Free fermions in disguise: an open chain of seven spins with multi-spin terms

Each site has a spin ½ with Pauli matrices X, Y, Z, and a string is a product of these. Enclose the lowest eigenvalue E₀ of
  (a) H = −2X₁ − 2Z₁X₂ − 2Z₁Z₂X₃ − Z₂Z₃X₄ − 2Z₂Z₃Z₄X₅ − Z₅X₆ − Z₆X₇
  (b) H = −X₁ − 2Z₁X₂ − 2Z₁Z₂X₃ − 2Z₂Z₃X₄ − 2Z₂Z₃Z₄X₅ − 2Z₅X₆ − 2Z₆X₇
  (c) H = −2X₁ − 2Z₁X₂ − Z₁Z₂X₃ − 2Z₂Z₃X₄ − 2Z₂Z₃Z₄X₅ − 2Z₅X₆ − 2Z₆X₇
  (d) H = −2X₁ − 2Z₁X₂ − 3Z₁Z₂X₃ − 3Z₂Z₃X₄ − 3Z₂Z₃Z₄X₅ − 3Z₅X₆ − 3Z₆X₇

Bounds, including intermediate ones, are rounded outwards (lower ones down, upper ones up). Percentages come from the rounded numbers as printed.

(a) A sum Σ aP of mutually anticommuting strings squares to Σ a², so it is at least −√(Σ a²). Splitting the terms into such groups,
  −2Z₁X₂ − 2Z₁Z₂X₃ − Z₂Z₃X₄ − 2Z₂Z₃Z₄X₅ ≥ −√(4 + 4 + 1 + 4) = −√13
  −Z₅X₆ − Z₆X₇ ≥ −√(1 + 1) = −√2
  −2X₁ ≥ −2
and E₀ ≥ −2 − √2 − √13 ≥ −7.0198.

Among earlier terms, the j-th anticommutes with just those from number k on, where k = 1, 1, 2, 2, 5, 6 for j = 2 to 7. As k never falls, the anticommutation graph is a unit interval graph, with no claw and no chordless cycle beyond triangles. By the theorem of Fendley and of Elman, Chapman and Flammia, the levels are then all the sums Σ ±ε, where the 1/ε² are the roots of Q(u), the sum over commuting subsets of terms of Π(−u·coefficient²). Let Qⱼ be Q for the first j terms. A subset either omits the j-th term or omits its neighbours. From Q₀ = 1,
  Q₁ = Q₀ − 4uQ₀ = 1 − 4u
  Q₂ = Q₁ − 4uQ₀ = 1 − 8u
  Q₃ = Q₂ − 4uQ₀ = 1 − 12u
  Q₄ = Q₃ − uQ₁ = 1 − 13u + 4u²
  Q₅ = Q₄ − 4uQ₁ = 1 − 17u + 20u²
  Q₆ = Q₅ − uQ₄ = 1 − 18u + 33u² − 4u³
  Q₇ = Q₆ − uQ₅ = 1 − 19u + 50u² − 24u³
So x = ε² is a root of x³ − 19x² + 50x − 24:
  0.78 < ε < 0.79, where it goes from about −0.39 to 0.048
  1.55 < ε < 1.56, where it goes from about 0.32 to −0.43
  3.99 < ε < 4, where it goes from about −8.6 to 8.0

Hence E₀ ≥ −0.79 − 1.56 − 4 = −6.35 and E₀ ≤ −6.320, with a gap of at least 1.56 to the next distinct level. Numerically (uncertified) E₀ ≈ −6.3384, so the first bound was 11% too low.

(b) Grouping the terms,
  −2Z₁X₂ − 2Z₁Z₂X₃ − 2Z₂Z₃X₄ − 2Z₂Z₃Z₄X₅ ≥ −√(4 + 4 + 4 + 4) = −4
  −2Z₅X₆ − 2Z₆X₇ ≥ −√(4 + 4) = −2√2
  −X₁ ≥ −1
and E₀ ≥ −5 − 2√2 ≥ −7.8285.

From Q₀ = 1,
  Q₁ = Q₀ − uQ₀ = 1 − u
  Q₂ = Q₁ − 4uQ₀ = 1 − 5u
  Q₃ = Q₂ − 4uQ₀ = 1 − 9u
  Q₄ = Q₃ − 4uQ₁ = 1 − 13u + 4u²
  Q₅ = Q₄ − 4uQ₁ = 1 − 17u + 8u²
  Q₆ = Q₅ − 4uQ₄ = 1 − 21u + 60u² − 16u³
  Q₇ = Q₆ − 4uQ₅ = 1 − 25u + 128u² − 48u³
So x = ε² is a root of x³ − 25x² + 128x − 48:
  0.63 < ε < 0.64, where it goes from about −1.1 to 0.30
  2.55 < ε < 2.56, where it goes from about 2.2 to −1.4
  4.24 < ε < 4.25, where it goes from about −16 to 0.61

Hence E₀ ≥ −0.64 − 2.56 − 4.25 = −7.45 and E₀ ≤ −7.420, with a gap of at least 1.26 to the next distinct level. Numerically E₀ ≈ −7.4436, so the first bound was 5.2% too low.

(c) Grouping the terms,
  −2Z₁X₂ − Z₁Z₂X₃ − 2Z₂Z₃X₄ − 2Z₂Z₃Z₄X₅ ≥ −√(4 + 1 + 4 + 4) = −√13
  −2Z₅X₆ − 2Z₆X₇ ≥ −√(4 + 4) = −2√2
  −2X₁ ≥ −2
and E₀ ≥ −2 − 2√2 − √13 ≥ −8.4340.

From Q₀ = 1,
  Q₁ = Q₀ − 4uQ₀ = 1 − 4u
  Q₂ = Q₁ − 4uQ₀ = 1 − 8u
  Q₃ = Q₂ − uQ₀ = 1 − 9u
  Q₄ = Q₃ − 4uQ₁ = 1 − 13u + 16u²
  Q₅ = Q₄ − 4uQ₁ = 1 − 17u + 32u²
  Q₆ = Q₅ − 4uQ₄ = 1 − 21u + 84u² − 64u³
  Q₇ = Q₆ − 4uQ₅ = 1 − 25u + 152u² − 192u³
So x = ε² is a root of x³ − 25x² + 152x − 192:
  1.3 < ε < 1.31, where it goes from about −1.7 to 0.28
  2.6 < ε < 2.61, where it goes from about 2.0 to −0.56
  4.06 < ε < 4.07, where it goes from about −0.48 to 11

Hence E₀ ≥ −1.31 − 2.61 − 4.07 = −7.99 and E₀ ≤ −7.960, with a gap of at least 2.6 to the next distinct level. Numerically E₀ ≈ −7.9768, so the first bound was 5.7% too low.

(d) Grouping the terms,
  −2Z₁X₂ − 3Z₁Z₂X₃ − 3Z₂Z₃X₄ − 3Z₂Z₃Z₄X₅ ≥ −√(4 + 9 + 9 + 9) = −√31
  −3Z₅X₆ − 3Z₆X₇ ≥ −√(9 + 9) = −3√2
  −2X₁ ≥ −2
and E₀ ≥ −2 − 3√2 − √31 ≥ −11.8105.

From Q₀ = 1,
  Q₁ = Q₀ − 4uQ₀ = 1 − 4u
  Q₂ = Q₁ − 4uQ₀ = 1 − 8u
  Q₃ = Q₂ − 9uQ₀ = 1 − 17u
  Q₄ = Q₃ − 9uQ₁ = 1 − 26u + 36u²
  Q₅ = Q₄ − 9uQ₁ = 1 − 35u + 72u²
  Q₆ = Q₅ − 9uQ₄ = 1 − 44u + 306u² − 324u³
  Q₇ = Q₆ − 9uQ₅ = 1 − 53u + 621u² − 972u³
So x = ε² is a root of x³ − 53x² + 621x − 972:
  1.35 < ε < 1.36, where it goes from about −10 to 1.6
  3.77 < ε < 3.78, where it goes from about 19 to −2.2
  6.07 < ε < 6.08, where it goes from about −23 to 74

Hence E₀ ≥ −1.36 − 3.78 − 6.08 = −11.22 and E₀ ≤ −11.190, with a gap of at least 2.7 to the next distinct level. Numerically E₀ ≈ −11.2100, so the first bound was 5.4% too low.